Bounds on LiHe₂⁵⁺ (isosceles triangle with apex angle 120°, R = 2 bohr) carried over from other molecules

Two electrons move in the continuum around fixed nuclei: He(1) and He(2) are each a distance R from Li, at an angle of 120°, where R = 2. In atomic units Ĥ = h₁ + h₂ + 1/r₁₂, with h = −∇²/2 − 2/r_He(1) − 3/r_Li − 2/r_He(2). Energies omit the nuclear repulsion, 2·6/2 + 4/3.464 ≈ 7.155. The point group is C2v, with He(1) at (0, 1.73, −0.43), Li at (0, 0, 0.57) and He(2) at (0, −1.73, −0.43). How well do certified results for other charges and sizes bound the energy E of its lowest singlet and triplet, with no new integral?

Bounds are rounded outwards (lower ones down, upper ones up), with L/κ and its weighted sum rounded down and the cost of missing charge up. Percentages come from the printed numbers.

Let another molecule have the certified lower bound L, and fit on some of these centres when enlarged κ times. Scaling gives κT − ΣZ/r + 1/r₁₂ ≥ L/κ with its charges Z, where T is the kinetic energy. Averaging over equivalent placings shares those charges out. From a library of solved molecules of comparable charge and size, a linear program picks some, with weights w that use no more repulsion than Ĥ has (Σw ≤ 1), and leave a share t = 1 − Σwκ ≥ 0 of T. If charges totalling z are missing once w is rounded down, they and tT are bounded like a hydrogenic atom, which costs z²/t for singlets and 5z²/(8t) for triplets. Then E is at least Σ wL/κ less that cost. Each row names a molecule, its charges and the centres that it is put on, and κ is the first two centres' distance here over that in the molecule (rounded up if irrational).

singlets of diatomics | L | κ | Z at He(1) | Z at Li | L/κ | w
Li₂⁴⁺ (3, 3) on He(1), Li | −11.539 | 2/2 = 1 | 1.5 | 3 | −11.539 | 0.205
Li₂⁴⁺ (3, 3) on He(1), Li | −10.670 | 2/3 = 2/3 | 1.5 | 3 | −16.005 | 0.482
Be₂⁶⁺ (4, 4) on He(1), He(2) | −18.805 | 3.464102/2.5 ≈ 1.38565 | 4 | 0 | −13.572 | 0.125
B₂⁸⁺ (5, 5) on He(1), Li | −32.327 | 2/1.25 = 1.6 | 2.5 | 5 | −20.205 | 0.187
weighted sum |  | 95879/96000 | 1.998 | 2.996 | −15.5548 | 0.999

With z = 2·0.002 + 0.004 and t = 121/96000, E ≥ −15.5548 − 0.0508 = −15.6056.

singlets of up to three centres | L | κ | Z at He(1) | Z at Li | L/κ | w
Li₂H⁵⁺ (3, 3, 1) on He(1), Li, He(2) | −12.329 | 2/2 = 1 | 2 | 3 | −12.329 | 1
weighted sum |  | 1 | 2 | 3 | −12.3290 | 1

No charge is missing, so E ≥ −12.3290. From above, the library's best singlet trial function for this shape, that of LiHeH⁴⁺ (2, 3, 1) on He(1), Li, He(2), with κ = 1, has T ≤ 7.148, 1/r₁₂ ≤ 1.528 and Σ1/r ≥ 1.062 at He(1), 5.289 at Li and 0.995 at He(2), so E ≤ 7.148 + (1.528 − 2·1.062 − 3·5.289 − 2·0.995) ≤ −11.305.

triplets of diatomics | L | κ | Z at He(1) | Z at Li | L/κ | w
Li₂⁴⁺ (3, 3) on He(1), Li | −10.670 | 2/3 = 2/3 | 1.5 | 3 | −16.005 | 0.249
BeLi⁵⁺ (4, 3) on Li, He(1) | −15.518 | 2/2 = 1 | 1.5 | 4 | −15.518 | 0.563
Be₂⁶⁺ (4, 4) on He(1), He(2) | −18.805 | 3.464102/2.5 ≈ 1.38565 | 4 | 0 | −13.572 | 0.157
B₂⁸⁺ (5, 5) on He(1), He(2) | −29.508 | 3.464102/2 ≈ 1.73206 | 5 | 0 | −17.037 | 0.03
weighted sum |  | 0.99850885 | 1.996 | 2.999 | −15.3638 | 0.999

With z = 2·0.004 + 0.001 and t = 0.00149115, E ≥ −15.3638 − 0.0340 = −15.3978.

triplets of up to three centres | L | κ | Z at He(1) | Z at Li | L/κ | w
BHe₂⁷⁺ (2, 5, 2) on He(1), Li, He(2) | −20.864 | 2/1.5 = 4/3 | 2 | 5 | −15.648 | 0.221
Li₃⁷⁺ (3, 3, 3) on He(1), Li, He(2) | −15.716 | 2/1.5 = 4/3 | 3 | 3 | −11.787 | 0.471
BLi⁶⁺ (5, 3) on Li, He(1) | −19.815 | 2/2.5 = 0.8 | 1.5 | 5 | −24.769 | 0.096
weighted sum |  | 1874/1875 | 1.999 | 2.998 | −11.3878 | 0.788

With z = 2·0.001 + 0.002 and t = 1/1875, E ≥ −11.3878 − 0.0188 = −11.4066. From above, the library's best triplet trial function for this shape, that of LiHeH⁴⁺ (2, 3, 1) on He(1), Li, He(2), with κ = 1, has T ≤ 6.624, 1/r₁₂ ≤ 0.524 and Σ1/r ≥ 2.503 at He(1), 3.545 at Li and 0.801 at He(2), so E ≤ 6.624 + (0.524 − 2·2.503 − 3·3.545 − 2·0.801) ≤ −10.095.

Solving this system directly shows the losses. In brackets is each bound's distance from the direct upper bound, relative to the ionization energy (the ion's ground energy, from a separate trial function, less this level's upper bound: −6.509 + 11.324 = 4.815 for ¹A₁, −6.509 + 10.113 = 3.604 for ³B₂):

spin | direct enclosure | direct, without electron repulsion | carried lower bounds | carried upper bound
singlet | [−11.3245451, −11.3245305] | −13.044 (36%) | −15.6056 (89%), −12.3290 (21%) | −11.305 (0.41%)
triplet | [−10.146, −10.1139910] | −10.704 (16%) | −15.3978 (147%), −11.4066 (36%) | −10.095 (0.53%)